Quantum free energy of scalar vibrations on the stacked dice lattice with two types of bond at T = 1/2

The infinite stacked dice lattice has sites A, B and C in each cell (r₁,r₂,r₃). With a bare letter meaning cell 0, the bonds of type 1 are the translates of A–B, A–B(−1,0,0), A–B(0,−1,0), B–C, B–C(−1,0,0) and B–C(0,−1,0); those of type 2 are the translates of A–A(0,0,1), B–B(0,0,1) and C–C(0,0,1). Each site has one displacement u, with mass 1. Bonds have energy ½κ(u − u′)², with κ = 3 on type 1 and 1 on type 2. With ħ and Boltzmann's constant 1, bound W, the excess of the quantum over the classical free energy per mode.

Bounds are rounded outwards (lower ones down, upper ones up), and the gaps between them come from the printed numbers.

W is the mean of g = T ln(sinh y/y), y = √x, over the eigenvalues x = ω² of D, the matrix of force constants. As a sum of T ln(1 + x/ν²) over Matsubara frequencies ν, g(x) has derivatives of alternating sign. The absolute entries of D map the site weights (1, 2, 1) to (31, 62, 31), at most 31 times as much, so x ≤ 31.

Summing the squares in a row of Dᵏ gives the diagonal of D²ᵏ.
At A and C, D²: 11² + 3×3² + 2×1² = 150; D⁴: 150² + 3×93² + 2×22² + 3×18² + 9×9² + 6×6² + 2×1² = 51334; D⁶: 2531² + 3×2511² + 3×756² + 2×447² + 9×378² + 6×279² + 3×108² + 12×54² + 2×33² + 18×27² + 6×9² + 2×1² = 29274324.
At B, D²: 20² + 6×3² + 2×1² = 456; D⁴: 456² + 6×93² + 2×40² + 6×18² + 12×6² + 2×1² = 265408; D⁶: 10874² + 6×2511² + 2×1365² + 6×918² + 12×279² + 6×108² + 2×60² + 24×54² + 12×9² + 2×1² = 165939630.

For k = 0, 1, …, the moments mₖ = ⟨xᵏ⟩ begin 1, 14, 252, 5312, 122692, 2983704, 74829426, 1915737852. The means of (31 − x)xᵏ begin 17, 182, 2500, 41980, 819748, 17665398.

A Gauss, Radau or Lobatto rule replaces the spectrum by a few weighted nodes with the same moments up to order K, fixing none, one or both ends of x's range as nodes. The others are the roots of a polynomial that is orthogonal under the weight which vanishes at those ends. The rule integrates a Hermite interpolant of g, whose remainder has one sign, so rules with a node at 0 give lower bounds and the others upper bounds.
K = 1: Lobatto gives (17/31) g(0) + (14/31) g(31), so W ≥ 0.713.
   Gauss gives g(14), so W ≤ 0.865.
K = 2: Radau gives (2/9) g(0) + (7/9) g(18), so W ≥ 0.818.
   Radau gives (289/345) g(182/17) + (56/345) g(31) ≈ 0.5830 + 0.2563, so W ≤ 0.840.
K = 3: Lobatto gives 0.1210 g(0) + 0.7675 g(1250/91) + 0.11154 g(31) ≈ 0 + 0.6533 + 0.1761, so W ≥ 0.8294.
   Gauss, from the roots of 7x² − 223x + 1358, gives 0.6248 g(8.201) + 0.3752 g(23.66) ≈ 0.3484 + 0.4857, so W ≤ 0.8341.
K = 4: Radau, from the roots of 1358x² − 47383x + 337630, gives 0.04882 g(0) + 0.64933 g(9.9802) + 0.301851 g(24.9115) ≈ 0 + 0.42657 + 0.40603, so W ≥ 0.83260.
   Radau, from the roots of 2344x² − 64665x + 347590, gives 0.529908 g(7.31471) + 0.41473548 g(20.272749) + 0.0553564 g(31) ≈ 0.268132 + 0.477903 + 0.087397, so W ≤ 0.83344.
K = 5: Lobatto, from the roots of 173795x² − 5530517x + 35881200, gives 0.03409 g(0) + 0.602822 g(9.07700) + 0.3304310 g(22.74507) + 0.0326615 g(31) ≈ 0 + 0.366024 + 0.415316 + 0.051566, so W ≥ 0.83290.
   Gauss, from the roots of 8242x³ − 369654x² + 4663863x − 15922778, gives 0.308669 g(5.562) + 0.450155 g(13.436) + 0.241176 g(25.852) ≈ 0.12320 + 0.37650 + 0.33344, so W ≤ 0.83314.

Gaps are relative to the last row's midpoint, W ≈ 0.833, and K = 9 is skipped.
K | W ≥ | W ≤ | gap/W
6 | 0.833007 | 0.833074 | 0.0080%
7 | 0.833037 | 0.833056 | 0.0023%
8 | 0.8330471 | 0.8330521 | 0.00060%
10 | 0.83304939 | 0.83304985 | 5.5×10⁻⁵%
These rules and 16 exact moments took 0.09 s. The Wigner–Kirkwood series begins 7/6 − 7/10 + 2656/2835 − 30673/18900 ≈ −0.2194, with growing terms from the second on. Over a range of T, K = 8 gives:
T | W ≥ | W ≤
2 | 0.281555 | 0.281556
1 | 0.516531 | 0.516532
1/2 | 0.833047 | 0.833053
1/4 | 1.14431 | 1.14451
1/8 | 1.38498 | 1.38587

Doubling the mass of every A changes the moments to 1, 73/6, 849/4, 105883/24, 1586225/16, …, and K = 10 then gives 0.73163469 ≤ W′ ≤ 0.73163512. The reduced isotopic partition-function ratio r per A has ln r = 3(W − W′)/T, so 0.6084856 ≤ ln r ≤ 0.6084910, where Bigeleisen and Mayer's first-order formula gives 0.917.